Testing the harmonic approximation for a cosh-type well in four-dimensional hyperbolic space

A particle in four-dimensional hyperbolic space of curvature −1 has H = −∇² + V with V = 4 cosh⁴r + 2 sech²r + sech⁴r (ħ²/2m = 1), where r is the distance from a fixed point. E₀ is its lowest energy. Let C be the estimate of E₀ from the harmonic approximation at the minimum of V. Prove or refute the claim E₀ ≥ C.

Bounds are rounded outwards (lower ones down, upper ones up). Gaps and percentages come from the rounded numbers as printed.

The ground state has no node, so work among radial states. Here ∇²ψ = ψ″ + 3ψ′ coth r, with weight sinh³r. Put y = sech²r ∈ (0, 1], so that y′ = −2y tanh r, tanh²r = 1 − y and V = 4/y² + 2y + y².

V is least at r = 0, where V ≈ 7 + 4r², a 4-dimensional oscillator. So C = 7 + 4·2 = 15.

For real W(r), integrating ‖ψ′ + Wψ‖² by parts gives H = A†A + U, with A = d/dr + W and U = V + div W − W², where div W = W′ + 3W coth r. As A†A ≥ 0, E₀ ≥ inf U, and a number lies under U if the difference can be written with no negative term. With W = a tanh r, U = 4/y² + 3a − a² + (a² + a + 2)y + y², and inf U is largest near a = 4.90. For W = 5 tanh r,
  div W = 15 + 5y and W² = 25 − 25y
  U = 4/y² − 10 + 32y + y²
  y²(U − 512/25) = 4 − 762y²/25 + 32y³ + y⁴ = y(y − 3/5)²(166/5 + y) + 9(y − 2/3)² + 6y/125 ≥ 0
so E₀ ≥ 512/25 > 20.4. That exceeds C, so the claim is true here.

Upper bound. The mean energy of any trial state is at least E₀. The state ψ = (sech r)^a has ⟨yⁿ⁺¹⟩/⟨yⁿ⟩ = (2a + 2n − 3)/(2a + 2n + 1), and kinetic energy 4a²/(2a + 1). So ⟨H⟩ = 4a²/(2a + 1) + 4(2a − 1)(2a − 3)/((2a − 7)(2a − 5)) + 2(2a − 3)/(2a + 1) + (2a − 1)(2a − 3)/((2a + 1)(2a + 3)), which has a minimum near a = 6.53, and a = 7 gives E₀ ≤ 196/15 + 572/63 + 22/15 + 143/255 = 129449/5355 < 24.2.

A more flexible state does better. Take ψ = (1 − 5y/6)φ with φ = (sech r)^(17/2), so that ψ′/φ = (35y/4 − 17/2) tanh r. Averaging over the normalized φ², ⟨yⁿ⁺¹⟩/⟨yⁿ⟩ = (n + 7)/(n + 9), so ⟨1/y²⟩ = 28/15, ⟨1/y⟩ = 4/3, ⟨y⟩ = 7/9, ⟨y²⟩ = 28/45, ⟨y³⟩ = 28/55 and ⟨y⁴⟩ = 14/33. Then
  norm = ⟨1 − 5y/3 + 25y²/36⟩ = 1 − 35/27 + 35/81 = 11/81
  kinetic = ⟨289/4 − 221y + 3605y²/16 − 1225y³/16⟩ = 289/4 − 1547/9 + 5047/36 − 1715/44 = 625/396
  potential = ⟨4/y² − 20/(3y) + 25/9 + 2y − 7y²/3 − 5y³/18 + 25y⁴/36⟩ = 112/15 − 80/9 + 25/9 + 14/9 − 196/135 − 14/99 + 175/594 = 4789/2970
and E₀ ≤ (625/396 + 4789/2970)/(11/81) = 5169/220 < 23.5.

So 20.4 ≤ E₀ ≤ 23.5, a gap of 19% of the zero-point energy (16.3). Numerically (uncertified) E₀ ≈ 23.31. On the same scale the lower bound misses it by 18%, and the upper bounds 24.2 and 23.5 by 5.5% and 1.2%. C = 15 lies below the numerical E₀ by 51% of that scale.